A characteristic polynomial for the Bose–Hubbard model on a hexagon

The bonds ⟨ij⟩ are 1–2, 1–6, 2–3, 3–4, 4–5, 5–6. N bosons have H = −Σ t(bᵢ†bⱼ + bⱼ†bᵢ) + Σ U nᵢ(nᵢ − 1)/2. Enclose the lowest eigenvalue E₀ for
  (a) N = 2; t = 1; U = −1
  (b) N = 2; t = 1; U = 8

Bounds are rounded outwards (lower ones down, upper ones up). Percentages come from the rounded numbers as printed.

(a) Use the symmetric wavefunction ψ of the N positions, labelled by the sites' occupations. A hop from a site with n bosons then carries a factor n. No off-diagonal element is positive, so by Perron–Frobenius some ground state is nonnegative and has every symmetry. Up to the site permutations (1 2 3 4 5 6) and (1 3)(4 6), the amplitudes (with their weights) are ψ₁ on 200000 (6), ψ₂ on 110000 (12), ψ₃ on 101000 (12), ψ₄ on 100100 (6). The weight w counts the configurations that share an amplitude, times N!/Π nᵢ!. H is symmetric for the squared norm Σ wψ², and ⟨H⟩ = Σ wψ(Hψ)/Σ wψ². On the amplitudes, H acts as
  (Hψ)₁ = −ψ₁ − 4ψ₂
  (Hψ)₂ = −2ψ₁ − 2ψ₃
  (Hψ)₃ = −2ψ₂ − 2ψ₄
  (Hψ)₄ = −4ψ₃
The sums of the principal minors, size by size, are −1; −8 − 4 − 8 = −20; 4 + 8 = 12; 64. So q(x) = det(x − H) = x⁴ + x³ − 20x² − 12x + 64.

Expand about a whole number just below the spectrum: q(−5 + u) = u⁴ − 19u³ + 115u² − 237u + 124. The roots u are real because H is Hermitian, and positive because the signs alternate. With cₖ the coefficient of uᵏ, Σ 1/u = −c₁/c₀ and Σ 1/u² = (c₁² − 2c₀c₂)/c₀², and each sum exceeds the term of the lowest root. Σ 1/u = 237/124 gives E₀ ≥ −4.4768 (Newton's step), and Σ 1/u² = (237² − 2·124·115)/124² gives E₀ ≥ −5 + 124/√27649 ≥ −4.2543. The quotient of the sums is a weighted mean of the roots, so E₀ ≤ −5 + 237·124/27649 ≤ −3.9371. The trial state ψ = (9, 7, 6, 6) has Hψ = (−37, −30, −26, −24) and ⟨H⟩ = (−1998 − 2520 − 1872 − 864)/(486 + 588 + 432 + 216) = −1209/287 ≤ −4.2125.

Hence −4.2543 ≤ E₀ ≤ −4.2125, a gap of 1.3% of the trial energy's depth below the best unsymmetrized configuration (at −1). Numerically (uncertified) E₀ ≈ −4.2149, so the lower bound has 94% of the slack.

(b) Now
  (Hψ)₁ = 8ψ₁ − 4ψ₂
  (Hψ)₂ = −2ψ₁ − 2ψ₃
  (Hψ)₃ = −2ψ₂ − 2ψ₄
  (Hψ)₄ = −4ψ₃
The minors add to 8; −8 − 4 − 8 = −20; −32 − 64 = −96; 64. So q(x) = x⁴ − 8x³ − 20x² + 96x + 64.

Now q(−4 + u) = u⁴ − 24u³ + 172u² − 384u + 128. Σ 1/u = 3 gives E₀ ≥ −3.6667, and Σ 1/u² = (384² − 2·128·172)/128² gives E₀ ≥ −4 + 128/√103424 ≥ −3.6020. Their quotient gives E₀ ≤ −4 + 384·128/103424 ≤ −3.5247. The trial state ψ = (2, 6, 9, 10) has Hψ = (−8, −22, −32, −36) and ⟨H⟩ = (−96 − 1584 − 3456 − 2160)/(24 + 432 + 972 + 600) = −608/169 ≤ −3.5976.

Hence −3.6020 ≤ E₀ ≤ −3.5976, a gap of 0.12% of the trial energy's depth below the best unsymmetrized configuration (at 0). Numerically E₀ ≈ −3.59841, so the lower bound has 82% of the slack.